Effective mass along ∇z from the ground state's density, in a body-centred tetragonal lattice with space group I4̄c2

In the infinite continuum, H = −∇² + (∇²√ρ)/√ρ has ground state √ρ, where

ρ = 1 + 0.15 C₁ − 0.4 C₂
C₁ = cos 2x sin 2z − cos 2y sin 2z
C₂ = sin 2x sin y cos z − sin x sin 2y cos z

The coordinates are the phases of the reciprocal basis vectors, in which ∇² = ∂x² + ∂y² + 0.25∂z². For small k along ∇z the lowest band is φ|k|². Bound φ = m/m*, which is also a mean-field condensate's superfluid fraction at this density.

Bounds are rounded outwards (lower ones down, upper ones up). Percentages come from the printed numbers.

For periodic u, the state √ρ exp(iκ(z + u)) has energy κ²J, where J = ⟨ρ|∇(z + u)|²⟩ is a mean over the cell. The best u is exact to order κ², so φ = min J/0.25. Subdividing the cell proves 0.38 ≤ ρ ≤ 1.62, so φ ≥ 0.38. By Cauchy–Schwarz, any conserved current also gives a lower bound. A uniform one gives φ ≥ 1/⟨1/ρ⟩ ≥ 0.93, and straight streamlines (Leggett) the mean of each line's harmonic mean, φ ≥ 0.94. At fixed z, ρ averages to 1, so no u(z) improves on φ ≤ 1.

Any u has a residual r = ∇·ρ∇(z + u), and correcting it would lower J by exactly ⟨r (−∇·ρ∇)⁻¹ r⟩. Replacing ρ there by its extremes puts the minimum between J − R/0.38 and J − R/1.62, where R = ⟨r (−∇²)⁻¹ r⟩. These 18 waves are needed, with −∇²f = tf:

wave | t | mean square
f₁ = cos 2x cos 2z − cos 2y cos 2z | 5 | 1/2
f₂ = sin 2x sin y sin z − sin x sin 2y sin z | 5.25 | 1/4
f₃ = sin 2z | 1 | 1/2
f₄ = cos x cos y sin 2z | 3 | 1/8
f₅ = sin 4z | 4 | 1/2
f₆ = cos 2x sin 2z + cos 2y sin 2z | 5 | 1/2
f₇ = sin 2x sin y cos z + sin x sin 2y cos z | 5.25 | 1/4
f₈ = sin 2x sin y cos 3z + sin x sin 2y cos 3z | 7.25 | 1/4
f₉ = cos 3x cos y sin 2z + cos x cos 3y sin 2z | 11 | 1/4
f₁₀ = cos 2x cos 2y sin 4z | 12 | 1/8
f₁₁ = sin 3x sin 2y cos z + sin 2x sin 3y cos z | 13.25 | 1/4
f₁₂ = sin 3x sin 2y cos 3z + sin 2x sin 3y cos 3z | 15.25 | 1/4
f₁₃ = cos 4x sin 2z + cos 4y sin 2z | 17 | 1/2
f₁₄ = sin 4x sin y cos z + sin x sin 4y cos z | 17.25 | 1/4
f₁₅ = cos 3x cos 3y sin 2z | 19 | 1/8
f₁₆ = sin 4x sin y cos 3z + sin x sin 4y cos 3z | 19.25 | 1/4
f₁₇ = cos 4x sin 4z + cos 4y sin 4z | 20 | 1/2
f₁₈ = cos 4x cos 2y sin 2z + cos 2x cos 4y sin 2z | 21 | 1/4

∇z·∇C₁ = 0.5 f₁ and ∇z·∇C₂ = −0.25 f₂. So u = 0 has r = 0.075 f₁ + 0.1 f₂ and R = 0.075²×(1/2)/5 + 0.1²×(1/4)/5.25 ≈ 0.001039, giving 0.9890 ≤ φ ≤ 0.9975. Next vary u in f₁ and f₂.

−∇·(C₁∇f₁) = f₅ − 6 f₁₀ + (5/2) f₁₇
−∇·(C₂∇f₁) = (5/8) f₇ + (7/8) f₈ − (13/8) f₁₁ − (15/8) f₁₂ + (17/8) f₁₄ + (19/8) f₁₆
−∇·(C₁∇f₂) = (11/16) f₇ − (15/16) f₈ − (27/16) f₁₁ + (31/16) f₁₂ + (35/16) f₁₄ − (39/16) f₁₆
−∇·(C₂∇f₂) = (1/8) f₃ − (3/8) f₄ − (5/16) f₆ + (11/8) f₉ − (17/16) f₁₃ − (19/8) f₁₅ + (21/16) f₁₈

With coefficients c₁ and c₂, J = 0.25 − 0.075 c₁ − 0.05 c₂ + 2.5 c₁² + 1.3125 c₂². Near its minimum, u = 0.015 f₁ + 0.019 f₂ has J ≈ 0.2489613 and
r = 0.00025 f₂ + 0.00095 f₃ − 0.00285 f₄ − 0.00225 f₅ − 0.002375 f₆ + 0.001790625 f₇ + 0.007921875 f₈ + 0.01045 f₉ + 0.0135 f₁₀ − 0.004940625 f₁₁ − 0.016771875 f₁₂ − 0.008075 f₁₃ + 0.006515625 f₁₄ − 0.01805 f₁₅ + 0.021196875 f₁₆ − 0.005625 f₁₇ + 0.009975 f₁₈.
Then R ≈ 2.62×10⁻⁵ (its largest parts being 22% from f₁₆, 18% from f₁₂ and 9.5% from f₉), so 0.99556 ≤ φ ≤ 0.99579. The best u has the symmetry of ∇z·∇ρ, and all such waves up to a cutoff give:

symmetrized waves in u | J/0.25 ≤ | φ ≥ | φ ≤ | width/(1 − φ) | time
8 with t ≤ 5.25 | 0.99584 | 0.99558 | 0.99578 | 4.7% | 0.9 ms
19 with t ≤ 11 | 0.99582 | 0.99560 | 0.99577 | 4.0% | 0.9 ms
43 with t ≤ 19 | 0.995769 | 0.995673 | 0.995747 | 1.7% | 1 ms
96 with t ≤ 33 | 0.9957310 | 0.9957245 | 0.9957295 | 0.12% | 2 ms
216 with t ≤ 55.25 | 0.99572825 | 0.99572782 | 0.99572815 | 0.0077% | 4 ms
475 with t ≤ 94 | 0.99572806 | 0.99572803 | 0.99572806 | 0.00070% | 12 ms

So 1.00429026 ≤ m*/m ≤ 1.00429030. Second order in ρ − 1 gives 1 − 0.001039/0.25, which is provably too high, by about 2.7% of 1 − φ. Along ∇x, φ lies in [0.97537, 0.97539], so that direction is heavier.

Changing the modulation gives:

ρ | second order | certified φ
1 + 0.075 C₁ − 0.2 C₂ | 0.99896 | [0.99895, 0.99896]
1 − 0.4 C₂ | 0.99810 | [0.99805, 0.99806]
1 + 0.15 C₁ | 0.99775 | [0.99773, 0.99774]